The saturation field of the spin-3/2 XXZ bond-alternating chain with biquadratic exchange

Each cell n ∈ ℤ has spins aₙ and bₙ of length 3/2 (ħ = 1), and

H = H₀ − h Sᶻ_total, with H₀ = Σₙ [aˣₙbˣₙ + aʸₙbʸₙ + 1.5 aᶻₙbᶻₙ + 0.75 (bˣₙaˣₙ₊₁ + bʸₙaʸₙ₊₁) + 1.125 bᶻₙaᶻₙ₊₁ − 0.2 (aₙ·bₙ)²].

Bracket h_sat, the least h at which the polarized state is a ground state.

Bounds and percentage ranges are rounded outwards (lower ends down, upper ends up). Excesses come from the printed numbers.

The polarized state has ⟨H₀⟩ = 1.5 × 9/4 + 1.125 × 9/4 − 0.2 × 81/16 = 4.89375 per cell. A magnon (one spin lowered by a step) of momentum k costs an eigenvalue of h + T, where the Hermitian matrix T has

T_aa = −3.4875, T_bb = −3.4875, T_ab = 1.05 + 1.125 e^(−ik).

With u = cos k, det(h + T) = h² − 6.975h − 2.3625u + 12537/1280. This is (h − 5.6625)(h − 1.3125) at k = 0 and (h − 3.5625)(h − 3.4125) at k = π. Over all k, the largest root in h occurs at k = 0. Below it a magnon lowers the energy, so h_sat ≥ h₁ = 5.6625, where det(h + T) = −2.3625(u − 1).

N magnons that change H₀ by E prove h_sat ≥ −E/N. A site named twice is lowered twice. On Bloch sums of the magnon pairs a₁a₁, a₁b₁, a₁a₂ and b₁b₁ with momentum 0, H₀ changes by [[−7.575, 1.1√3, 0, −0.6], [1.1√3, −6.575, 1.125, 1.1√3], [0, 1.125, −6.975, 0], [−0.6, 1.1√3, 0, −7.575]], with lowest level at most −10.3266, so h_sat ≥ 5.1633, not yet above h₁. Each row below limits the span from the first magnon to the last, in sites ordered a₁, b₁, a₂, …, which cramps the larger N.

N | greatest span | states | momentum | mean span | h_sat ≥ | above h₁?
2 | 48 | 98 | 0 | 2.4 | 5.7013 | yes
3 | 24 | 650 | 0 | 8.8 | 5.6933 | yes
4 | 12 | 908 | 0 | 7.4 | 5.6736 | yes
5 | 8 | 956 | 0 | 6.1 | 5.5506 | no
6 | 6 | 784 | 0 | 4.9 | 5.2917 | no

The two magnons favour a₁b₁ (17%), a₁a₁ (12%) and b₁b₁ (12%), with the rest spread over other configurations. A matrix-product state of bond dimension 16 has ⟨H₀⟩ ≤ 2.74044 and ⟨Sᶻ⟩ ≥ 2.62234 per cell, which gives h_sat ≥ (4.89375 − 2.74044)/(3 − 2.62234) ≥ 5.7017.

From above, H is the sum of the translates of

K = aˣ₁bˣ₁ + aʸ₁bʸ₁ + (3/2) aᶻ₁bᶻ₁ + (3/4) (bˣ₁aˣ₂ + bʸ₁aʸ₂) + (9/8) bᶻ₁aᶻ₂ − (1/5) (a₁·b₁)² − h[(1/2) (aᶻ₁ + aᶻ₂) + bᶻ₁],

whose polarized state lies below all its states with 1, 2, 3 and 4 magnons beyond h ≈ 5.663, 6.0844, 5.895 and 5.232 respectively (no larger number needs more than the highest of these), so h_sat ≤ 6.085. Longer runs of sites, and added terms that cancel between translates, give these upper bounds:

best cluster tried of each length | equal shares | best terms added | excess over 5.7017 | time
a₁b₁a₂ | 6.085 | 5.773 | 1.3% | 0.1 s
a₁…b₂ | 7.615 | 5.769 | 1.2% | 0.3 s
a₁…a₃ | 6.921 | 5.748 | 0.81% | 1 s

So 5.7017 ≤ h_sat ≤ 5.748, which exceeds h₁ by 0.69 to 1.51%. The lower bound comes from the matrix-product state, and the upper from the row a₁…a₃, by separate certificates that are not printed.

With coupling g on (aₙ·bₙ)², and 2, 3 and 4 magnons kept within spans of only 32, 16 and 10 sites, which can understate or hide their binding:

g | h₁ | reached at | from 2 to 4 magnons | best upper bound on a₁…a₃
−0.1 | 6.1125 | k = 0 | not needed | 6.1126
−0.3 | 5.2125 | k = 0 | 5.6277 (N = 2) | 5.6808
−0.4 | 4.7625 | k = 0 | 5.6952 (N = 3) | 5.7370
−0.6 | 3.8625 | k = 0 | 6.2094 (N = 3) | 6.2142
−0.8 | 3.5625 | k = π | 6.7749 (N = 3) | 6.7755